Four charged spinless bosons on a sphere

Four charged spinless bosons move on a continuous sphere of radius R = 1 bohr. In units of R and ħ²/mR², and with angular momenta l, H = Σ½lᵢ² + ΣV over six pairs, with V = 1/r along the chord r. E is the lowest level of symmetry Sᵉ.

Bounds are rounded outwards (lower ones down, upper ones up); a tiny safety margin can shift even round values. Gaps come from the printed numbers.

Shells l = 0, 1, 2, 3, … have energies 0, 1, 3, 6, … This symmetry first occurs in the configuration s⁴, and has 1, 1, 1, 1, 1, 2, 2, … multiplets at kinetic energies 0, 2, 4, 5, 6, 8, 9, … So r ≤ 2 gives E ≥ 0 + 6 × 0.5 = 3.

In Legendre polynomials 1/r = ΣPₖ and r = 4/3 − (4/5)P₁ − (4/21)P₂ − … By exchange symmetry and angular momentum J, that state and the first of some other symmetries have these numbers of pairs.
pair | J | ⟨1/r⟩ = ⟨P₀⟩ + ⟨P₁⟩ + … | ⟨r⟩ | Sᵉ | P° | Dᵉ | F°
s², symmetric | 0 | 1 | 4/3 | 6 | 3 | 1 | 0
sp, symmetric | 1 | 1 + 1/3 = 4/3 | 16/15 | 0 | 3 | 4 | 3
p², symmetric | 2 | 1 + 0 + 1/25 = 26/25 | 232/175 | 0 | 0 | 1 | 3
For Sᵉ, first order is 0 + 1 × (6.0000), so E ≤ 6.001. Bazley's V ≥ Π(ΠV⁻¹Π)⁻¹Π, with Π projecting on this configuration, puts 1/⟨r⟩ for ⟨1/r⟩, giving 0 + 1 × (4.5000) ≈ 4.500, but the untouched levels start at 2, so only that much is proved.

Projecting V + c on all products under a kinetic cut leaves the others above cut − 6c. For example 1/(V + 4.4) ≈ 0.189 − 0.0261P₁ − 0.0196P₂ − 0.0154P₃ − … Against Rayleigh–Ritz there, relative to the Coulomb shift 5.30:
cut | multiplets | c | lower | upper | gap | time
4 | 2 | 0 | 4.000 | 5.525 | 29% | 9 ms
8 | 5 | 0.4 | 5.090 | 5.357 | 5.0% | 30 ms
14 | 14 | 1.4 | 5.168 | 5.315 | 2.8% | 0.11 s
22 | 29 | 2.7 | 5.203 | 5.302 | 1.9% | 0.33 s
32 | 59 | 4.4 | 5.223 | 5.296 | 1.4% | 2.5 s
At the last cut c = 0 would give 5.186. Altogether 5.223 ≤ E ≤ 5.296. In the trial state's main configurations, the projected (and trial) state has weight 0.872 (0.858) in s⁴, 0.107 (0.115) in s²p², 0.008 (0.010) in s²d², 0.008 (0.010) in sp²d and 0.002 (0.002) in p⁴, and its pairs average P₁ ≈ −0.135 (−0.139), P₂ ≈ −0.030 (−0.034) and P₃ ≈ −0.007 (−0.008).

The same method encloses those other symmetries' lowest levels.
symmetry | first in | first order | lowest level | against E
P° | s³p | 1 + 1 × (3.0000 + 4.0000) ≈ 8.000 | [6.87, 7.02] | 1.574 to 1.797 above
Dᵉ | s²p² | 2 + 1 × (1.0000 + 5.3333 + 1.0400) ≈ 9.373 | [7.85, 7.98] | 2.554 to 2.757 above
F° | sp³ | 3 + 1 × (4.0000 + 3.1200) ≈ 10.120 | [8.66, 8.78] | 3.364 to 3.557 above